Adsorbed layer on the square lattice, with V₁, V₂, V₃ and V₅

The infinite square lattice consists of the integer points (x, y), with metric R² = x² + y². Each site has an occupation n = 0 or 1, and H = Σ V nᵢnⱼ, counting each pair once, with couplings labelled by symmetry class. The particles model adatoms on the hollow sites of an fcc(100) face, ignoring any lower symmetry of the substrate.

class | R² | example | pairs per site
1 | 1 | (0,0) to (1,0) | 2
2 | 2 | (0,0) to (1,1) | 2
3 | 4 | (0,0) to (2,0) | 2
5 | 8 | (0,0) to (2,2) | 2

Bound the least energy per site E₀ at each coverage θ from 0 to 1/2, for (V₁, V₂, V₃, V₅) = (5, −3, 2, 1), (20, 3, −3, 4), (20, 12, −7, 4), (5, 1, 2, 1) and (4, 1, 2, −1).

With spatial averages θ = ⟨n⟩ and P = ⟨nᵢnⱼ⟩, the energy per site is E = 2V₁P₁ + 2V₂P₂ + 2V₃P₃ + 2V₅P₅. An inequality that holds in every state of a small cluster can be averaged over all the cluster's symmetry images. That makes it a linear constraint on these moments in any configuration, periodic or not. Below, a, b, c, … are the values on a cluster's sites, in order, and brackets give the classes of their pairs. Coexisting domains of two structures attain the chord between their points (θ, E). Kanamori's method proves a chord to be E₀ by writing E minus the chord as a sum of nonnegative terms.

For (5, −3, 2, 1), E = 10P₁ − 6P₂ + 4P₃ + 2P₅. A search of periodic cells suggests these structures, with moments (θ, P₁, P₂, P₃, P₅):
I: the empty lattice; (0, 0, 0, 0, 0); E = 0
II: particles only where x − y ≡ 0 mod 3 (3-site cell); (1/3, 0, 1/6, 0, 1/6); E = −2/3
III: particles only where x − y ≡ 0, 2 mod 5 (5-site cell); (2/5, 0, 3/10, 1/5, 1/5); E = −3/5
IV: particles only where x + y ≡ 0 mod 2 (2-site √2×√2 cell); (1/2, 0, 1/2, 1/2, 1/2); E = 0

On the 4-site cluster a (0,0), b (2,0), c (1,1), d (0,2) [ac, bc, cd in class 2; ab, ad in 3; bd in 5], the integer N = a+b−c+d has ⟨N⟩ = 2θ and ⟨N²⟩ = 4θ − 6P₂ + 4P₃ + 2P₅, so N(N−1) ≥ 0 gives L₁ = θ − 3P₂ + 2P₃ + P₅ ≥ 0.
Chord I–II is exact, as E + 2θ = 2L₁ + 10P₁ ≥ 0.
On the square a (0,0), b (1,0), c (0,1), d (1,1) [ab, ac, bd, cd in 1; ad, bc in 2], N = a+b+c+d has ⟨N⟩ = 4θ and ⟨N²⟩ = 4θ + 8P₁ + 4P₂, so (N−1)(N−2) ≥ 0 gives L₂ = 1 − 4θ + 4P₁ + 2P₂ ≥ 0.
On the centred square a (0,0), b (2,0), c (1,1), d (0,2), e (2,2) [ac, bc, cd, ce in 2; ab, ad, be, de in 3; ae, bd in 5], N = a+b−2c+d+e has ⟨N⟩ = 2θ and ⟨N²⟩ = 8θ − 16P₂ + 8P₃ + 4P₅, so N(N−1) ≥ 0 gives L₃ = 3θ − 8P₂ + 4P₃ + 2P₅ ≥ 0.
Chord II–III is exact, as E − (θ − 1) = L₂ + L₃ + 6P₁ ≥ 0.
On (0,0), (1,1), (2,2) [ab, bc in 2; ac in 5], (a−b+c)(a−b+c−1) ≥ 0 gives L₄ = θ − 2P₂ + P₅ ≥ 0.
On (0,0), (2,0), (1,1) [ac, bc in 2; ab in 3], (a+b−c)(a+b−c−1) ≥ 0 gives L₅ = θ − 2P₂ + P₃ ≥ 0.
On (0,0), (1,0), (2,0) [ab, bc in 1; ac in 3], (a+b+c−1)(a+b+c−2) ≥ 0 gives L₆ = 1 − 3θ + 2P₁ + P₃ ≥ 0.
Chord III–IV is exact, as E − (6θ − 3) = 2L₄ + L₅ + 3L₆ + 4P₁ ≥ 0.

So at chemical potential μ the ground state has θ = 1/3 for −2 < μ < 1 and θ = 2/5 for 1 < μ < 6. A linear program at fixed θ also bounds E₀, starting from the range that the one-site moment leaves each term alone (Fréchet's inequalities). The table gives its bound at the θ of II, III and IV as larger clusters are admitted, and the worst gap there, relative to the 5/2 by which IV beats a random arrangement with the same θ, which has E = 5/2.

θ | 1/3 | 2/5 | 1/2 | gap
each term alone (Fréchet) | −2 | −12/5 | −3 | 120%
plus L on ≤ 3 sites | −1 | −3/5 | 0 | 13%
plus L on ≤ 4 sites | −2/3 | −3/5 | 0 | 0
plus L on ≤ 5 sites | −2/3 | −3/5 | 0 | 0

For (20, 3, −3, 4), E = 40P₁ + 6P₂ − 6P₃ + 8P₅. The candidates are:
I: θ = 0, E = 0
V: particles only where 2x + y ≡ 0 mod 4 (4-site cell); (1/4, 0, 0, 1/8, 0); E = −3/4
VI: particles only where 3x + 2y ≡ 0, 1 mod 6 (6-site cell); (1/3, 0, 1/6, 1/6, 0); E = 0
IV: θ = 1/2, E = 4

On (0,0), (2,0), (0,2) [ab, ac in 3; bc in 5], (b+c−a)(b+c−a−1) ≥ 0 gives L₇ = θ − 2P₃ + P₅ ≥ 0.
Chord I–V is exact, as E + 3θ = 3L₇ + 40P₁ + 6P₂ + 5P₅ ≥ 0.
Chord V–VI is exact, as E − (9θ − 3) = 3L₂ + 3L₇ + 28P₁ + 5P₅ ≥ 0.
Chord VI–IV is exact, as E − (24θ − 8) = 8L₂ + 5L₄ + 3L₇ + 8P₁ ≥ 0.
So θ = 1/4 for −3 < μ < 9 and θ = 1/3 for 9 < μ < 24. At θ = 1/2 the linear program's bound, with Fréchet's inequalities always kept, drops from 4 to 1 without L₂ and 7/2 without L₇. No other single L matters there.

For (20, 12, −7, 4), E = 40P₁ + 24P₂ − 14P₃ + 8P₅. The candidates are:
I: θ = 0, E = 0
V: θ = 1/4, E = −7/4
VII: particles only where 3x + y ≡ 0, 1 mod 6 (6-site cell); (1/3, 1/12, 0, 1/6, 0); E = 1
VIII: particles only where y ≡ 0 mod 2 (2-site cell); (1/2, 1/4, 0, 1/2, 1/2); E = 7

Chord I–V is exact, as E + 7θ = 7L₇ + 40P₁ + 24P₂ + P₅ ≥ 0.
Chord V–VII is exact, as E − (33θ − 10) = 10L₂ + 7L₇ + 4P₂ + P₅ ≥ 0.
On the sites of L₄, (a+b+c−1)(a+b+c−2) ≥ 0 gives L₈ = 1 − 3θ + 2P₂ + P₅ ≥ 0.
Chord VII–VIII is exact, as E − (36θ − 11) = 10L₂ + 7L₇ + L₈ + 2P₂ ≥ 0.
So θ = 1/4 for −7 < μ < 33 and θ = 1/3 for 33 < μ < 36. At θ = 1/2 the linear program's bound drops from 7 to −3 without L₂, 4 without L₇ and 13/2 without L₈. No other single L matters there.

For (5, 1, 2, 1), E = 10P₁ + 2P₂ + 4P₃ + 2P₅. The candidates are:
I: θ = 0, E = 0
IX: particles only where 2x − y ≡ 0 mod 5 (5-site √5×√5 cell); (1/5, 0, 0, 0, 0); E = 0
X: particles only where 2x − y ≡ 0, 3 mod 8 (8-site cell); (1/4, 0, 1/16, 0, 0); E = 1/8
II: θ = 1/3, E = 2/3
XI: particles only where 2x + y ≡ 0, 1 mod 4 (4-site cell); (1/2, 1/8, 1/4, 1/4, 0); E = 11/4

Chord I–IX is exact, as E = 10P₁ + 2P₂ + 4P₃ + 2P₅ ≥ 0.
On the centred square a (0,−1), b (−1,0), c (0,0), d (1,0), e (0,1) [ac, bc, cd, ce in 1; ab, ad, be, de in 2; ae, bd in 3], N = a+b+c+d+e has ⟨N⟩ = 5θ and ⟨N²⟩ = 5θ + 8P₁ + 8P₂ + 4P₃, so (N−1)(N−2) ≥ 0 gives L₉ = 1 − 5θ + 4P₁ + 4P₂ + 2P₃ ≥ 0.
Chord IX–X is exact, as E − ((5/2)θ − 1/2) = (1/2)L₉ + 8P₁ + 3P₃ + 2P₅ ≥ 0.
On a (0,0), b (2,0), c (0,1), d (2,1), e (0,2), f (2,2), add these lines, whose means follow the arrows:
  −(a + b + e + f) → −4θ
  ac + bd + ce + df → 4P₁
  ab + ae + bf + ef − cd → 3P₃
  af + be → 2P₅
Over 2⁶ states the least sum is −1, so L₁₀ = 1 − 4θ + 4P₁ + 3P₃ + 2P₅ ≥ 0.
Chord X–II is exact, as E − ((13/2)θ − 3/2) = (1/2)L₉ + L₁₀ + 4P₁ ≥ 0.
On the square a (0,0), b (2,0), c (0,2), d (2,2) [ab, ac, bd, cd in 3; ad, bc in 5], N = a+b+c+d has ⟨N⟩ = 4θ and ⟨N²⟩ = 4θ + 8P₃ + 4P₅, so (N−1)(N−2) ≥ 0 gives L₁₁ = 1 − 4θ + 4P₃ + 2P₅ ≥ 0.
On the sites of L₃, N = a+b−c+d+e has ⟨N⟩ = 3θ and ⟨N²⟩ = 5θ − 8P₂ + 8P₃ + 4P₅, so (N−1)(N−2) ≥ 0 gives L₁₂ = 1 − 2θ − 4P₂ + 4P₃ + 2P₅ ≥ 0.
Chord II–XI is exact, as E − ((25/2)θ − 7/2) = (5/2)L₂ + (1/4)L₁₁ + (3/4)L₁₂ ≥ 0.
So θ = 1/5 for 0 < μ < 5/2, θ = 1/4 for 5/2 < μ < 13/2 and θ = 1/3 for 13/2 < μ < 25/2.

For (4, 1, 2, −1), E = 8P₁ + 2P₂ + 4P₃ − 2P₅. The candidates are:
I: θ = 0, E = 0
XII: particles only at (0,0), with periods (2,2), (2,−2) (8-site 2√2×2√2 cell); (1/8, 0, 0, 0, 1/8); E = −1/4
XIII: particles only where x − y ≡ 0 mod 4 (4-site cell); (1/4, 0, 1/8, 0, 1/4); E = −1/4
II: θ = 1/3, E = 0
XIV: particles only where 6x − y ≡ 0, 1, 4, 5, 8, 11 mod 14 (14-site cell); (3/7, 1/7, 5/28, 0, 5/14); E = 11/14
XV: particles only where x − y ≡ 0, 1 mod 4 (4-site cell); (1/2, 1/4, 1/4, 0, 1/2); E = 3/2

On (0,0), (2,2) [in class 5], L₁₃ = ⟨a(1−b)⟩ = θ − P₅ ≥ 0.
Chord I–XII is exact, as E + 2θ = 2L₁₃ + 8P₁ + 2P₂ + 4P₃ ≥ 0.
On a (−1,0), b (0,0), c (1,0), d (2,0), e (−1,1), f (0,1), g (1,1), k (2,1), l (0,2), m (1,2), o (2,2), add:
  2(b + m) − 3(c + e + f + g + k) → −11θ
  5(ab + ae + ko + mo) + 3(bc + bf + cd + cg + dk + ef + fg + fl + gk + gm) → 50P₁
  3(af + be + bg + cf + ck + dg + el + km) → 24P₂
  3(bl + cm + eg + fk) → 12P₃
  −3dl − 5(am + bo) → −13P₅
  3(al + ce + dm) − 2(bk + em) − 5bm → 0, in a further class 4, with R² = 5
  3ek − 3ad → 0, in a further class 6, with R² = 9
Over 2¹¹ states the least sum is −3, so L₁₄ = 3 − 11θ + 50P₁ + 24P₂ + 12P₃ − 13P₅ ≥ 0.
Chord XII–XIII is exact, as E + 1/4 = (11/12)L₁₃ + (1/12)L₁₄ + (23/6)P₁ + 3P₃ ≥ 0.
On a (−1,0), b (0,0), c (1,0), d (2,0), e (0,2), add:
  e − (a + b + c) → −2θ
  2cd + ab + bc → 4P₁
  ac + bd → 2P₃
  −2de → −2P₅
  ae − ce → 0, in class 4
Over 2⁵ states the least sum is −1, so L₁₅ = 1 − 2θ + 4P₁ + 2P₃ − 2P₅ ≥ 0.
On a (0,0), b (1,0), c (2,0), d (0,1), e (1,1), f (2,1), g (0,2), add:
  g − (a + b + d + e + f) → −4θ
  2bc + ab + ad + be + cf + de + dg + ef → 9P₁
  ae + bd + bf + ce → 4P₂
  ac + df → 2P₃
  −2cg → −2P₅
  af − bg → 0, in class 4
Over 2⁷ states the least sum is −1, so L₁₆ = 1 − 4θ + 9P₁ + 4P₂ + 2P₃ − 2P₅ ≥ 0.
Chord XIII–II is exact, as E − (3θ − 1) = (3/5)L₅ + (1/5)L₁₅ + (4/5)L₁₆ + (7/5)P₃ ≥ 0.
On a (0,0), b (1,0), c (2,0), d (0,1), e (1,1), f (2,1), g (1,2), add:
  g − 2(a + b + c + d + e + f) → −11θ
  ab + ad + bc + be + cf + de + ef → 7P₁
  ae + bd + bf + ce → 4P₂
  2ac + df → 3P₃
  af + cd − (ag + cg) → 0, in class 4
Over 2⁷ states the least sum is −3, so L₁₇ = 3 − 11θ + 7P₁ + 4P₂ + 3P₃ ≥ 0.
Chord II–XIV is exact, as E − ((33/4)θ − 11/4) = (1/4)L₆ + L₁₅ + (1/2)L₁₇ + (1/4)P₃ ≥ 0.
On the sites of L₉, N = a+b+c+d+e has ⟨N⟩ = 5θ and ⟨N²⟩ = 5θ + 8P₁ + 8P₂ + 4P₃, so (N−2)(N−3) ≥ 0 gives L₁₈ = 3 − 10θ + 4P₁ + 4P₂ + 2P₃ ≥ 0.
Chord XIV–XV is exact, as E − (10θ − 7/2) = L₆ + L₁₅ + (1/2)L₁₈ ≥ 0.
So θ = 1/8 for −2 < μ < 0, θ = 1/4 for 0 < μ < 3, θ = 1/3 for 3 < μ < 33/4 and θ = 3/7 for 33/4 < μ < 10. At θ = 1/2 the linear program's bound drops from 3/2 to 11/8 without L₆ and 11/8 without L₁₈. No other single L matters there.

The searches whose results were kept took 0.7 s.